A stack of two layers of electrons

Fermions with the Coulomb interaction fill parallel planes, each with density 1/(πr_s²) and a neutralizing background in that plane, with no tunnelling. In Hartree units, we bound the ground-state energy per particle, ε, for d = 20, 40 and 80.

Layer | Height z | Charge | r_s | Flavours | Principal masses
1 | 0 | −1 | 30 | 1 | 1, 9
2 | d | −1 | 60 | 4 | 2

Bounds on ε are rounded outwards (lower ones down, upper ones up). Gaps and the trial's gain come from the printed numbers.

A layer with ν flavours has kinetic energy at least t = 1/(ν m r_s²), and its Fermi sea has the exchange energy −8/(3π√ν r_s), with m the masses' geometric mean and exchange reduced by the ellipse. From above, each layer is independently a sea, a polarized sea or a crystal (a polarized determinant of Gaussians on a triangular lattice). Let x be its share of the particles.

Layer | Share x | t | Exchange | Best state | Kinetic | Potential
1 | 4/5 | 0.000370 | −0.0263 | crystal | 0.00202 | −0.03470
2 | 1/5 | 0.0000347 | −0.00707 | crystal | 0.000728 | −0.01777
So Σxt = 0.00030 and ε ≤ −0.0295.

From below (Onsager, Lieb–Narnhofer), smear each charge of layer i, and its background, over a ball of radius Rᵢ, and let zᵢⱼ be the layers' distances. By Newton's theorem that can only lower repulsion. The smeared energy is positive, once the self-energies 3x/(5R) are added. A sheet's potential is −2πn|z|, so unsmearing the backgrounds costs xᵢ⟨|zᵢⱼ + h − h′| − zᵢⱼ⟩/r_s,j² for each ordered pair of layers, h and h′ being heights in their balls. Within a layer that's 18xR/(35r_s²). For hollow shells 3/5 and 18/35 become 1/2 and 2/3.

d = 20 | 1 | 2
R | 30 | 34
R/r_s | 1.0 | 0.57
self-energy | 0.01600 | 0.00353
own background | 0.01371 | 0.00097
The overlap 1–2 (30 + 34 > 20) costs 0.00155. So ε ≥ 0.00030 − 0.01953 − 0.01468 − 0.00155, which certifies −0.0355.

d = 40 | 1 | 2
R | 32 | 45
R/r_s | 1.1 | 0.75
self-energy | 0.01500 | 0.00267
own background | 0.01463 | 0.00129
The overlap 1–2 (32 + 45 > 40) costs 0.00039. So ε ≥ 0.00030 − 0.01767 − 0.01592 − 0.00039, which certifies −0.0337.

d = 80 | 1 | 2
R | 32 | 64
R/r_s | 1.1 | 1.1
self-energy | 0.01500 | 0.00188
own background | 0.01463 | 0.00183
The overlap 1–2 costs less than 0.00001. So ε ≥ 0.00030 − 0.01688 − 0.01646 − 0.00001, which certifies −0.0331.

ε ≥ | d = 20 | d = 40 | d = 80
equal shells | −0.0371 (R = 25) | −0.0354 (R = 27) | −0.0352 (R = 28)
unequal shells | −0.0370 | −0.0351 | −0.0344
unequal balls | −0.0355 | −0.0337 | −0.0331
best gap/0.0298, the trial's gain over Σxt | 20% | 14% | 12%